An angle-dependent inverse-square term in two dimensions

(a) In polar coordinates in two dimensions, let K = −∇² + r² + V(θ)/r² with V = 8 + 9 cos θ + cos 2θ (ħ²/2m = 1). Decide whether K is bounded below, and if so enclose its lowest energy E₀.
(b) As in (a), with V = 7 + 9 cos θ + 4 cos 2θ.
(c) As in (a), with V = 8 + 9 cos θ + 9 cos 2θ.

Bounds are rounded outwards (lower ones down, upper ones up). Gaps and percentages come from the rounded numbers as printed.

(a) Let Λ be the lowest level of the angular operator H = −d²/dθ² + V. The radial problem has Λ/r², so by Hardy's inequality K is bounded below if Λ > 0, and not if Λ < 0. The ground state of H has no node, so work among states even in θ. With c = cos θ ∈ [−1, 1], V = 2c² + 9c + 7.

For real W(θ), integrating ‖ψ′ + Wψ‖² by parts gives H = A†A + U, with A = d/dθ + W and U = V + W′ − W². As A†A ≥ 0, Λ ≥ inf U, and a number lies under U if the difference can be written with no negative term. With W = (bc + a) sin θ, U = b²c⁴ + 2abc³ + (a² − b² + 2b + 2)c² + (−2ab + a + 9)c − a² − b + 7, and inf U is largest near a = −2.29 and b = −0.679. For W = (−69c/100 − 23/10) sin θ,
  W′ = −69c²/50 − 23c/10 + 69/100 and W² = −4761c⁴/10000 − 1587c³/500 − 48139c²/10000 + 1587c/500 + 529/100
  U = 4761c⁴/10000 + 1587c³/500 + 54339c²/10000 + 1763c/500 + 12/5
  U − 161/100 = (c + 1)[(c + 2/3)²(4761c/10000 + 14336/9375) + (80089/150000)(c + 386/849)²] ≥ 0
so Λ ≥ 161/100 = 1.61.

Take ψ = 1 − 3c + 2c², so that ψ′ = (3 − 4c) sin θ. Averaging over the normalized measure, ⟨cⁿ⁺²⟩/⟨cⁿ⟩ = (n + 1)/(n + 2) and odd moments vanish, so ⟨c²⟩ = 1/2, ⟨c⁴⟩ = 3/8 and ⟨c⁶⟩ = 5/16. Then
  norm = ⟨4c⁴ − 12c³ + 13c² − 6c + 1⟩ = 3/2 + 13/2 + 1 = 9
  kinetic = ⟨−16c⁴ + 24c³ + 7c² − 24c + 9⟩ = −6 + 7/2 + 9 = 13/2
  potential = ⟨8c⁶ + 12c⁵ − 54c⁴ + 21c³ + 39c² − 33c + 7⟩ = 5/2 − 81/4 + 39/2 + 7 = 35/4
and Λ ≤ (13/2 + 35/4)/9 = 61/36 < 1.695.

So K is bounded below. Its Friedrichs extension has E₀ = 2(1 + √Λ), which increases with Λ: E₀ ≥ 2(1 + √(161/100)) = 2 + √161/5 > 4.537 and E₀ ≤ 2(1 + √(61/36)) = 2 + √61/3 < 4.604.

So 4.537 ≤ E₀ ≤ 4.604, a gap of 1.5% of E₀ itself. Numerically (uncertified) E₀ ≈ 4.5579. On the same scale the lower bound misses it by 0.46%, and the upper by 1.0%.

(b) With c = cos θ ∈ [−1, 1], V = 8c² + 9c + 3.

With W = (bc + a) sin θ, U = b²c⁴ + 2abc³ + (a² − b² + 2b + 8)c² + (−2ab + a + 9)c − a² − b + 3, and inf U is largest near a = −1.76 and b = −1.91. For W = (−15c/8 − 7/4) sin θ,
  W′ = −15c²/4 − 7c/4 + 15/8 and W² = −225c⁴/64 − 105c³/16 + 29c²/64 + 105c/16 + 49/16
  U = 225c⁴/64 + 105c³/16 + 243c²/64 + 11c/16 + 29/16
  U − 53/30 = (225/64)(c² + 14c/15 + 1/10)² + (1/32)(c + 1/2)² + 11/3840 ≥ 0
so Λ ≥ 53/30 > 1.766.

Take ψ = 1 − c, so that ψ′ = sin θ. Averaging over the normalized measure, ⟨cⁿ⁺²⟩/⟨cⁿ⟩ = (n + 1)/(n + 2) and odd moments vanish, so ⟨c²⟩ = 1/2 and ⟨c⁴⟩ = 3/8. Then
  norm = ⟨c² − 2c + 1⟩ = 1/2 + 1 = 3/2
  kinetic = ⟨−c² + 1⟩ = −1/2 + 1 = 1/2
  potential = ⟨8c⁴ − 7c³ − 7c² + 3c + 3⟩ = 3 − 7/2 + 3 = 5/2
and Λ ≤ (1/2 + 5/2)/(3/2) = 2.

So K is bounded below. Its Friedrichs extension has E₀ = 2(1 + √Λ), which increases with Λ: E₀ ≥ 2(1 + √(53/30)) = 2 + √1590/15 > 4.658 and E₀ ≤ 2(1 + √2) = 2 + 2√2 < 4.829.

So 4.658 ≤ E₀ ≤ 4.829, a gap of 3.6% of E₀ itself. Numerically (uncertified) E₀ ≈ 4.7076. On the same scale the lower bound misses it by 1.1%, and the upper by 2.6%.

(c) With c = cos θ ∈ [−1, 1], V = 18c² + 9c − 1.

With W = (bc + a) sin θ, U = b²c⁴ + 2abc³ + (a² − b² + 2b + 18)c² + (−2ab + a + 9)c − a² − b − 1, and inf U is largest near a = −1.19 and b = −3.66. For W = (−19c/5 − 6/5) sin θ,
  W′ = −38c²/5 − 6c/5 + 19/5 and W² = −361c⁴/25 − 228c³/25 + 13c² + 228c/25 + 36/25
  U = 361c⁴/25 + 228c³/25 − 13c²/5 − 33c/25 + 34/25
  U − 53/50 = (c − 1/4)²[(361/25)(c + 43/76)² + 9/200] + (53/6400 − 3c/400) ≥ 0
so Λ ≥ 53/50 = 1.06.

Take ψ = 1 − c/2 − c²/2, so that ψ′ = (c + 1/2) sin θ. Averaging over the normalized measure, ⟨cⁿ⁺²⟩/⟨cⁿ⟩ = (n + 1)/(n + 2) and odd moments vanish, so ⟨c²⟩ = 1/2, ⟨c⁴⟩ = 3/8 and ⟨c⁶⟩ = 5/16. Then
  norm = ⟨c⁴/4 + c³/2 − 3c²/4 − c + 1⟩ = 3/32 − 3/8 + 1 = 23/32
  kinetic = ⟨−c⁴ − c³ + 3c²/4 + c + 1/4⟩ = −3/8 + 3/8 + 1/4 = 1/4
  potential = ⟨9c⁶/2 + 45c⁵/4 − 37c⁴/4 − 101c³/4 + 39c²/4 + 10c − 1⟩ = 45/32 − 111/32 + 39/8 − 1 = 29/16
and Λ ≤ (1/4 + 29/16)/(23/32) = 66/23 < 2.87.

So K is bounded below. Its Friedrichs extension has E₀ = 2(1 + √Λ), which increases with Λ: E₀ ≥ 2(1 + √(53/50)) = 2 + √106/5 > 4.05 and E₀ ≤ 2(1 + √(66/23)) = 2 + 2√1518/23 < 5.39.

So 4.05 ≤ E₀ ≤ 5.39, a gap of 30% of E₀ itself. Numerically (uncertified) E₀ ≈ 4.524. On the same scale the lower bound misses it by 10%, and the upper by 19%.